Weighted clusters for the spin-1/2 Heisenberg model on an eight-coordinated cubic net

Spins 1/2 sit on an infinite eight-coordinated cubic net. Its 3D cell has six sites (A1 to A6), and A2(1,1,1) is A2 shifted by (1,1,1) cells. Each cell's 24 bonds are equivalent, with J = 1: A1–A2, A1–A2(1,1,1), A1–A4, A1–A4(0,−1,0), A1–A5, A1–A5(−1,0,0), A1–A6, A1–A6(0,0,1), A2–A3, A2–A3(0,−1,0), A2–A4(0,−1,−2), A2–A4(−1,−1,−2), A2–A5(−1,1,0), A2–A5(−1,1,−1), A3–A4(1,1,0), A3–A4(1,1,−1), A3–A5(0,1,−1), A3–A5(1,2,0), A3–A6, A3–A6(−1,0,0), A4–A6(−2,0,0), A4–A6(−1,1,1), A5–A6(−1,−1,−1), A5–A6(−1,−2,−1).
H = Σ J Sᵢ·Sⱼ counts each bond once, with ħ = 1. Bound the ground-state energy per site, e.

Bounds are rounded outwards (lower ones down, upper ones up), and a tiny safety margin can shift even round values. Gaps and percentages come from the printed numbers.

Let c be the mean of ⟨S·S⟩ over the bonds. Then e = 4c. Adding angular momenta shows 8c ≥ −5/2 on an eight-arm star. Multiplying by 0.5 gives e ≥ −1.2500.

Any state bounds e from above. These repeat a unit along the given cell vectors, perhaps with commuting or disjoint gates on top, so that interval arithmetic can evaluate them on the infinite lattice.
optimized unit | repeated by | e ≤
24 unentangled spins | (2,2,0) (1,0,1) (0,1,1) | −0.6712
24 spins with 96 commuting gates exp(−iθSᶻSᶻ), one a bond, in local axes | (2,2,0) (1,0,1) (0,1,1) | −0.8077
one 16-site and one 8-site cluster | (2,2,0) (1,0,1) (0,1,1) | −0.7220
one 16-site and one 8-site cluster joined by six 4-site gates | (2,2,0) (1,0,1) (0,1,1) | −0.7487

For Anderson's cluster bound, spread one cell's total coupling, 24 for c, over the matching terms in a cluster, to make an operator W. Averaged over its symmetry copies, ⟨W⟩ = 6e in the ground state, so e ≥ λ/6 for its lowest eigenvalue λ. The weights can be tuned, and other terms added with weights that cancel over equivalent places, since neither changes that average. These are five of 46 clusters tried with tuned weights, each the best trade-off of bound and simplicity in its size range, except IV, picked as a weaker contrast:
I, A1 with four of its eight neighbours: A1, A2, A4, A5, A6(0,0,1)
II, A1 with seven of its eight neighbours: A1, A6(0,0,1), A5(−1,0,0), A5, A2, A4(0,−1,0), A6, A4
III, A1 with its eight neighbours: A1, A2, A4, A5, A6(0,0,1), A6, A4(0,−1,0), A5(−1,0,0), A2(1,1,1)
IV, a square with eight of its 24 neighbours: A1, A2, A3, A6, A1(0,0,−1), A3(0,−1,0), A6(−1,0,0), A2(1,1,1), A4, A4(1,1,0), A4(1,−1,−1), A4(0,−1,−2)
V, A1 with its eight neighbours and four further sites: A1, A2, A4, A5, A6(0,0,1), A6, A4(0,−1,0), A5(−1,0,0), A2(1,1,1), A1(−1,0,0), A1(0,−1,0), A1(0,0,−1), A1(1,1,1)

The table has certified lower bounds on e, with the number of free weights in brackets. The gap is from a row's best bound to the best trial state's energy, relative to that energy's magnitude, 0.8077.
cluster | sites | bonds | equal weights | tuned weights | added pair terms | added four-site terms | gap | seconds
I | 5 | 4 | −1.5001 | none free | none free | none free | 86% | <0.1
II | 8 | 7 | −1.2858 | −1.2858 (6) | −1.2858 (19) | −1.2858 (131) | 59% | 0.1
III | 9 | 8 | −1.2501 | −1.2501 (1) | none free | none free | 55% | <0.1
IV | 12 | 12 | −1.5271 | −1.4474 (2) | −1.2838 (5) | none free | 59% | 0.3
V | 13 | 12 | −1.6173 | −1.2501 (2) | −1.0670 (4) | not run | 32% | 1
On V, tuned weights close 45% of the gap from −1.6173 and added pair terms 23%. The 9 sites of III beat the 12 of IV by 0.0337.

Number the sites of III from 1 to 9. Equal weights put 3 for c on 1–2, 1–3, 1–4, 1–5, 1–6, 1–7, 1–8, 1–9. For total Sᶻ = 3/2, 5/2, 7/2, 9/2, W's lowest levels are −7.5000, −7.5000, −7.5000, 6.0000, and no other sector goes below the least of them. Interval Cholesky factorization proves W ≥ −7.5001, so e ≥ −1.2501.

The best lower bound is the table's entry for V with added pair terms, whose certificate isn't printed. So −1.0670 ≤ e ≤ −0.8077, which is 0.1365 to 0.3958 below the unentangled state's −0.6712. Diagonalizing 18 sites with periods (1,1,−1) (1,0,1) (0,1,1) gives an uncertified −0.7317, which the upper bound rules out for the infinite lattice.